Boundary terms in a cluster bound for the spinless t–V model on a branched chain with five sites per cell at n = 1/2

Spinless fermions move on an infinite one-dimensional lattice with sites A, B, C, D and E in each cell. Each cell's bonds, with the far end's cell offset in brackets, are of four types:
  α: A–D
  β: B–C, C–E
  γ: C–D
  δ: B–E(1)
Coordination numbers are 1 for A, 2 for B, D and E, and 3 for C.

  H = Σ_bonds [−t T_ij + V q_i q_j],

with T_ij = c†_i c_j + h.c. and q_i = n_i − ½. Here t = 1 and V = 4. There are n = 1/2 fermions per site, or 5/2 per cell, and e is the ground-state energy per site.

Take the cluster A0 B0 C0 D0 E0 C1 D1 E1, with sites numbered 1 to 8 in that order. Sites are named by position, so B1 is site B of cell 1. Which equalities between the means of equivalent operators raise its lower bound on e most, starting from equal weights?

Bounds are rounded outwards (lower ones down, upper ones up). Gaps and percentages come from the printed numbers.

Averaging a ground state over the lattice's symmetries keeps its energy and gives equivalent terms equal means. The equivalent sites are B ~ E. So if a cluster operator h has the same total coefficient, for each type of term, as one cell of H, then 5e = ⟨h⟩, which is at least the lowest level λ of h over all sectors of particle number. Particle–hole symmetry makes a chemical potential unnecessary. A cluster's means refer to the lowest state of h, or to a mixture if there are several. The cluster has the bonds α 14, β 23 35 68, γ 34 67, δ 28. Equal weights give
  h = −(T_14 + T_28) − (2/3)(T_23 + T_35 + T_68) − 0.5(T_34 + T_67) + 4(q_1 q_4 + q_2 q_8) + (8/3)(q_2 q_3 + q_3 q_5 + q_6 q_8) + 2(q_3 q_4 + q_6 q_7),
and e ≥ −1.3775. The largest sector has 70 states. Some of the means that should agree are (uncertified)
  T_23 0.220, T_35 0.815, T_68 0.260;
  q_2 q_3 −0.118, q_3 q_5 −0.238, q_6 q_8 −0.127;
  T_34 0.128, T_67 0.837;
  q_3 q_4 −0.079, q_6 q_7 −0.238.

Upper bounds come from trial states. Uncorrelated sites, filled at random, have energy 0. A Hartree–Fock state in a doubled cell (densities that differ by up to 0.85 on equivalent sites) gives e ≤ −1.2223. A matrix-product state of bond dimension 16 gives e ≤ −1.2304. A gap is the distance from a lower bound to −1.2304, relative to the energy 1.2304 gained over the uncorrelated sites.

If operators F and G are equivalent in the lattice, a multiple of F − G may be added to h, and the best one forces ⟨F⟩ = ⟨G⟩. For the five types of operator whose means disagree most, among simple ones on up to three orbitals, imposing just the most violated relation gives
  T_67 − T_34, with mean 0.709: e ≥ −1.3213;
  T_35 − T_23, with mean 0.595: e ≥ −1.3387;
  T_48 − T_27, with mean 0.192: e ≥ −1.3702;
  q_3 q_4 − q_6 q_7, with mean 0.159: e ≥ −1.3153;
  q_2 q_3 − q_3 q_5, with mean 0.120: e ≥ −1.3343.
Each step below makes such trials and keeps the best, reoptimizing all coefficients. An arrow is a translation, and ~ another symmetry.
step | F | G | their sites | ⟨F⟩, ⟨G⟩ before | both after | lower bound | its rise as a share of the starting gap
1 | q_3 q_4 | q_6 q_7 | C0 D0 → C1 D1 | −0.079, −0.238 | −0.152 | −1.3153 | 42%
2 | T_67 | T_34 | C1 D1 → C0 D0 | 0.663, 0.166 | 0.302 | −1.2811 | 23%
3 | q_2 q_3 | q_3 q_5 | B0 C0 ~ C0 E0 | −0.148, −0.222 | −0.187 | −1.2672 | 9.4%
4 | T_68 | T_23 | C1 E1 ~ B0 C0 | 0.553, 0.390 | 0.430 | −1.2624 | 3.3%
5 | q_2 q_3 | q_6 q_8 | B0 C0 ~ C1 E1 | −0.186, −0.205 | −0.190 | −1.2601 | 1.6%
6 | q_4 q_5 | q_7 q_8 | D0 E0 → D1 E1 | 0.123, 0.106 | 0.116 | −1.2592 | 0.6%
7 | q_5 T_13 | q_2 T_13 | E0 A0 C0 ~ B0 A0 C0 | 0.061, 0.044 | 0.051 | −1.2582 | 0.7%
8 | q_4 q_8 | q_2 q_7 | D0 E1 ~ B0 D1 | −0.104, −0.114 | −0.107 | −1.2577 | 0.3%
9 | T_48 | T_27 | D0 E1 ~ B0 D1 | −0.026, −0.072 | −0.042 | −1.2573 | 0.3%

Steps 6, 7, 8 and 9 bring in operators that h did not contain. Rounded to three decimals, the final certificate adds to h
  2.304(q_3 q_4 − q_6 q_7) + 0.474(T_67 − T_34) + 0.912(q_2 q_3 − q_3 q_5) + 0.182(T_68 − T_23) + 1.377(q_2 q_3 − q_6 q_8) + 0.95(q_4 q_5 − q_7 q_8) + 0.655(q_5 T_13 − q_2 T_13) + 0.49(q_4 q_8 − q_2 q_7) + 0.092(T_48 − T_27).
With 0, 1, 2, … fermions the lowest levels are about 5.00, −1.57, −5.38, −6.286, −6.286, −6.286, −5.38, −1.57, 5.00. The proved minimum gives e ≥ −6.2861/5 ≥ −1.2573.

Optimizing the weights of H's terms imposes 6 relations and gives −1.2601. Whole families add to that:
family | more relations | lower bound | share of that gap closed
+ q_i q_j | 6 | −1.2575 | 8.8%
+ q_k T_ij | 16 | −1.2576 | 8.4%
+ T_ij | 2 | −1.2588 | 4.4%
+ the families on up to two orbitals together | 8 | −1.2570 | 10%
+ the families on up to three orbitals together | 24 | −1.2556 | 15%
The single families' largest mismatches at the optimized weights are q_4 q_5 0.121 against q_7 q_8 0.105; q_1 T_45 0.050 against q_1 T_24 0.031; T_12 −0.089 against T_15 −0.171.
The last row took 0.3 s from a warm start, and the nine chosen relations reach 99% of its gain over their starting point.

The gap 0.0252 of the best bound splits among the terms of H by the difference of their uncertified means:
term | coefficient per site | mean in the bound | in the best trial state | part of the gap
T_ij on α bonds | −0.2 | 0.7839 | 0.7364 | 0.0095
q_i q_j on α bonds | 0.8 | −0.2368 | −0.2392 | −0.0019
T_ij on β bonds | −0.4 | 0.4130 | 0.3442 | 0.0275
q_i q_j on β bonds | 1.6 | −0.1898 | −0.1981 | −0.0133
T_ij on γ bonds | −0.2 | 0.2704 | 0.2548 | 0.0031
q_i q_j on γ bonds | 0.8 | −0.1437 | −0.1550 | −0.0090
T_ij on δ bonds | −0.2 | 0.5224 | 0.4519 | 0.0141
q_i q_j on δ bonds | 0.8 | −0.2086 | −0.2148 | −0.0050
These approximate parts add up to 0.0250.

Result: −1.2556 ≤ e ≤ −1.2304, a gap of 2.0%. The lower bound comes from adding the families on up to three orbitals together, by a separate certificate that is not shown.